A quantum dot of 22 unit cubes in three layers

Layer 1:
· · · · ·
A B · C ·
D · · E ·
· · · F ·

Layer 2:
· · · G ·
H I J K ·
L M N O P
Q R S T ·

Layer 3:
· · · · ·
· · · · ·
· · · U ·
· · · V ·

Layers are stacked along z, with x to the right and y up the page. Bound the lowest eigenvalue λ of the continuum −∇² in the union of A to V, with ψ = 0 on its surface. How is the kinetic energy shared between the directions?

Bounds, including the ranges in percent, are rounded outwards (lower ones down, upper ones up). Gaps and those ranges come from the printed bounds.

Enlarging the dot lowers λ, so the enclosing 5×4×3 box gives λ ≥ π²(1/25 + 1/16 + 1/9) ≥ 2.108. The ball of the same volume 22, with a radius just under 1.7383, lies lower too (Faber–Krahn), so λ ≥ π²/1.7383² ≥ 3.266. Along a wall-to-wall chord of length ℓ, the kinetic energy is at least π²/ℓ² per unit probability. Summed over the axis-parallel chords through a point, 1/ℓ² is 1/25 + 1/16 + 1/9 = 769/3600 in O; 1/16 + 1/16 + 1/9 = 17/72 in T; 1/16 + 1/16 + 1/4 = 3/8 in K; 1/25 + 1/9 + 1/4 = 361/900 in L; 1/16 + 1/9 + 1/4 = 61/144 in H and I; 1/4 + 1/4 + 1/4 = 3/4 in A; and no less in B, C, D, E, F, G, J, M, N, P, Q, R, S, U and V. So λ ≥ 769π²/3600 ≥ 2.108.

A plane section, which costs at least its own lowest level (certified separately), can replace two of the chords. Each cube then pays for its section and for the chord normal to it.

normal | sections and their lower bounds | a cheapest cube | λ ≥
x | CEFGKOTUV 2.69; ADHLQ 4.69; BIMR 9.35; JNS 10.96; P 19.73 | O: 2.69 + π²/25 | 3.08
y | ABCHIJK 4.69; DELMNOPU 6.52; FQRSTV 7.99; G 19.73 | K: 4.69 + π²/16 | 5.30
z | GHIJKLMNOPQRST 1.66; ABD 9.58; CEF 10.96; UV 12.33 | O: 1.66 + π²/9 | 2.75

The inscribed 4×3×1 box HIJKLMNOQRST gives λ ≤ 169π²/144 ≤ 11.59. A better trial state mixes the normalized ground states of four boxes, each extended by zero: u₁ on HIJKLMNOQRST (4×3×1, level 11.59), u₂ on EFOTUV (1×2×3, level 13.44), u₃ on ABHI (2×1×2, level 14.81) and u₄ on ADHL (1×2×2, level 14.81). Where they overlap, (∫uᵢuⱼ, ∫∇uᵢ·∇uⱼ) is (0.139, 0.392) for u₁u₂; (0.129, 0.540) for u₁u₃; (0.116, 0.489) for u₁u₄; (0.360, 2.67) for u₃u₄. These are rounded to the safe side, and ψ = 10u₁ + 4u₂ + 3u₃ + 3u₄ has ∫ψ² ≥ 166.3 and ∫|∇ψ|² ≤ 1781.78, so λ ≤ 10.72.

Hersch's method gives each shared face its own number p, and adds p∫ψ² over that face to the energy on one side and −p∫ψ² on the other, which changes nothing in total. Each cube then separates into intervals with these Robin coefficients at their ends (∞ at walls), and λ is at least the lowest cube's level. The table gives each interval's two coefficients and its ground state, with rounded constants and coordinates measured within the cube, and adds up the exact levels, each rounded down.

cube | x ends: ground state | y | z | level ≥
A | (∞, 0.1): sin(1.63x) | (0.9, ∞): sin(1.99(1−y)) | (∞, −0.4): sin(1.26z) | 2.66 + 3.97 + 1.59 = 8.22
B | (−0.1, ∞): sin(1.50(1−x)) | (∞, ∞): sin(πy) | (∞, −2): sinh(1.92z) | 2.26 + 9.86 − 3.67 = 8.45
C | (∞, ∞): sin(πx) | (−0.6, ∞): sin(1.05(1−y)) | (∞, −1.8): sinh(1.68z) | 9.86 + 1.10 − 2.82 = 8.14
D | (∞, ∞): sin(πx) | (∞, −0.9): sin(0.542y) | (∞, −1.6): sinh(1.43z) | 9.86 + 0.29 − 2.04 = 8.11
E | (∞, ∞): sin(πx) | (0.7, 0.6): cos(1.08y − 0.57) | (∞, −1.8): sinh(1.68z) | 9.86 + 1.16 − 2.82 = 8.20
F | (∞, ∞): sin(πx) | (∞, −0.7): sin(0.921y) | (∞, −1.7): sinh(1.55z) | 9.86 + 0.84 − 2.42 = 8.28
G | (∞, ∞): sin(πx) | (−3.4, ∞): sinh(3.39(1−y)) | (∞, ∞): sin(πz) | 9.86 − 11.51 + 9.86 = 8.21
H | (∞, −0.2): sin(1.43x) | (0.3, ∞): sin(1.74(1−y)) | (0.4, ∞): sin(1.79(1−z)) | 2.05 + 3.03 + 3.20 = 8.28
I | (0.2, −0.3): cosh(0.407x + 0.54) | (0.3, ∞): sin(1.74(1−y)) | (2, ∞): sin(2.29(1−z)) | −0.17 + 3.03 + 5.23 = 8.09
J | (0.3, −1.6): cosh(1.68x + 0.18) | (−0.6, ∞): sin(1.05(1−y)) | (∞, ∞): sin(πz) | −2.83 + 1.10 + 9.86 = 8.13
K | (1.6, ∞): sin(2.20(1−x)) | (−1.4, 3.4): sinh(1.31(1−y) + 0.41) | (1.8, ∞): sin(2.25(1−z)) | 4.83 − 1.73 + 5.04 = 8.14
L | (∞, 0.1): sin(1.63x) | (1.8, −0.3): sin(0.794y + 0.42) | (1.6, ∞): sin(2.20(1−z)) | 2.66 + 0.63 + 4.83 = 8.12
M | (−0.1, −1.2): cosh(1.39x − 0.072) | (0.7, −0.3): sin(0.409y + 0.53) | (∞, ∞): sin(πz) | −1.93 + 0.16 + 9.86 = 8.09
N | (1.2, −1.6): cosh(1.62x + 0.95) | (0.4, 0.6): cos(0.956y − 0.40) | (∞, ∞): sin(πz) | −2.63 + 0.91 + 9.86 = 8.14
O | (1.6, 3.4): sin(1.81(1−x) + 0.49) | (0.8, 1.4): cos(1.34y − 0.54) | (1.8, 2.4): cos(1.74z − 0.80) | 3.26 + 1.80 + 3.04 = 8.10
P | (−3.4, ∞): sinh(3.39(1−x)) | (∞, ∞): sin(πy) | (∞, ∞): sin(πz) | −11.51 + 9.86 + 9.86 = 8.21
Q | (∞, −0.5): sin(1.17x) | (∞, −1.8): sinh(1.68y) | (∞, ∞): sin(πz) | 1.35 − 2.82 + 9.86 = 8.39
R | (0.5, −1.5): cosh(1.57x + 0.33) | (∞, −0.7): sin(0.921y) | (∞, ∞): sin(πz) | −2.47 + 0.84 + 9.86 = 8.23
S | (1.5, −1.8): cosh(1.81x + 1.2) | (∞, −0.4): sin(1.26y) | (∞, ∞): sin(πz) | −3.28 + 1.59 + 9.86 = 8.17
T | (1.8, ∞): sin(2.25(1−x)) | (∞, −0.8): sin(0.759y) | (1.7, 1.6): cos(1.60z − 0.82) | 5.04 + 0.57 + 2.56 = 8.17
U | (∞, ∞): sin(πx) | (0.8, ∞): sin(1.96(1−y)) | (−2.4, ∞): sinh(2.36(1−z)) | 9.86 + 3.83 − 5.56 = 8.13
V | (∞, ∞): sin(πx) | (∞, −0.8): sin(0.759y) | (−1.6, ∞): sinh(1.43(1−z)) | 9.86 + 0.57 − 2.04 = 8.39

Hence λ ≥ 8.09, set by I and M, which beats the planes' 5.30. Subdividing tightens this. Each row below uses the optimal p on its grid for the lower bound, and Rayleigh–Ritz with piecewise triquadratic functions for the upper one. Graded parts grow as 1:3:5 from both ends.

parts per side | numbers p | functions | lower | upper | gap/upper | time
1 | 32 | 65 | 8.15 | 9.32 | 13% | 20 ms
2 equal | 392 | 915 | 8.28 | 9.16 | 9.6% | 80 ms
4 equal | 3680 | 9191 | 8.61 | 9.06 | 5.0% | 1.0 s
4 graded | 3680 | 9191 | 8.74 | 9.03 | 3.2% | 1.3 s
6 graded | 13032 | 33275 | 8.86 | 9.01 | 1.7% | 12 s

Let T be the ground state's kinetic energy along one axis. Multiplying that term by t is the same as dividing lengths along the axis by √t, and the new level is at most 9.01 + (t − 1)T.

axis | t | lower | upper | hence
x | 0.64 | 7.13 | 7.36 | T ≤ 5.23
x | 1.44 | 9.93 | 10.21 | T ≥ 2.09
y | 0.64 | 8.18 | 8.47 | T ≤ 2.31
y | 1.44 | 9.33 | 9.62 | T ≥ 0.727
z | 0.64 | 6.99 | 7.17 | T ≤ 5.62
z | 1.44 | 10.04 | 10.38 | T ≥ 2.34

With 8.86 ≤ λ ≤ 9.01, T is 23% to 60% of λ along x (the best trial state has 41.5%), 8% to 27% of λ along y (the best trial state has 15.8%) and 25% to 64% of λ along z (the best trial state has 42.7%).